Densest packings on the centred square lattice that avoid given separations

The infinite centred square lattice consists of the integer points (x, y), of type A where x + y is even and B where it is odd, with metric R² = x² + y². Each site has an occupation n = 0 or 1. Pairs fall into symmetry classes, and no two particles may form a pair of an excluded class.

class | R² | example | pairs per site
2 | 2 | (0,0) to (1,1), A–A | 1
2′ | 2 | (1,0) to (0,1), B–B | 1
3 | 4 | (0,0) to (2,0), A–A | 1
3′ | 4 | (−1,0) to (1,0), B–B | 1
6 | 9 | (0,0) to (3,0), A–B | 2

Bound the greatest density θ of this hard-core gas, over all configurations, when the excluded classes are {2, 3′}, {2, 2′, 3′}, {2, 2′, 3, 3′} or {2, 2′, 3, 3′, 6}.

An inequality that holds in every state of a small cluster can be averaged over all the cluster's symmetry images. That makes it a linear constraint on θ = ⟨n⟩ in any configuration, periodic or not. Below, a, b, c, … are the values on a cluster's sites, in order, and brackets give the classes of their pairs. In terms of the densities on each type of site, θ = (θ_A + θ_B)/2.

Excluding {2, 3′}.
On the pair a (0,0), b (1,1) [types AA; excluded], ⟨(1−a)(1−b)⟩ = 1 − 2θ_A ≥ 0. Hence θ ≤ 3/4.
On (−1,0), (1,0) [types BB; excluded], ⟨(1−a)(1−b)⟩ = 1 − 2θ_B ≥ 0. With the constraints so far, θ ≤ 1/2.
With particles only at (0,0), (1,0), (0,2), (0,3), with periods (2,2), (2,−2) (8-site 2×2 cell), θ = 1/2 is attained.

Excluding {2, 2′, 3′}.
On the square a (0,−1), b (−1,0), c (1,0), d (0,1) [types BBBB; all pairs excluded], only one particle fits, so 1 − 4θ_B ≥ 0. With the constraints so far, θ ≤ 3/8.
With particles only at (0,0), (1,0), (0,2), with periods (2,2), (2,−2) (8-site 2×2 cell), θ = 3/8 is attained.

Excluding {2, 2′, 3, 3′}.
On the square a (1,−1), b (0,0), c (2,0), d (1,1) [types AAAA; all pairs excluded], only one particle fits, so 1 − 4θ_A ≥ 0. With the constraints so far, θ ≤ 1/4.
With particles only at (0,0), (0,1), with periods (2,2), (2,−2) (8-site 2×2 cell), θ = 1/4 is attained.

Excluding {2, 2′, 3, 3′, 6}.
On a (0,−1), b (1,−1), c (−1,0), d (0,0), e (1,0), f (2,0), g (0,1), k (1,1) [types BABABABA], add these lines, whose means follow the arrows:
  −4(b + d + f + k) → −16θ_A
  2(a + g) − e − 4c → −θ_B
  4cd + be + de + ef + ek − 2(ab + ad + dg + gk) → 0, in a further class 1, with R² = 1
  4(bc + ck) − 2(af + ak + bg + fg) → 0, in a further class 4, with R² = 5
Over 24 allowed states the least sum is −4, so 4 − 16θ_A − θ_B ≥ 0. With the constraints so far, θ ≤ 31/128.
On a (0,−1), b (1,−1), c (−1,0), d (0,0), e (1,0), f (2,0), g (0,1), k (1,1) [types BABABABA], add:
  2(b + k) − d − 4f → −θ_A
  −4(a + c + e + g) → −16θ_B
  4ef + ad + cd + de + dg − 2(ab + be + ek + gk) → 0, in class 1
  4(af + fg) − 2(ak + bc + bg + ck) → 0, in class 4
Over 24 allowed states the least sum is −4, so 4 − θ_A − 16θ_B ≥ 0. With the constraints so far, θ ≤ 4/17.
With particles only where 4x + y ≡ 0, 1, 7, 11 mod 17 (34-site √17×√17 cell), θ = 4/17 is attained.

excluded classes | sites in the largest cluster that the bound uses | upper bound | packing's density | gap relative to that density
{2, 3′} | 2 | 1/2 | 1/2 | 0
{2, 2′, 3′} | 4 | 3/8 | 3/8 | 0
{2, 2′, 3, 3′} | 4 | 1/4 | 1/4 | 0
{2, 2′, 3, 3′, 6} | 8 | 4/17 | 4/17 | 0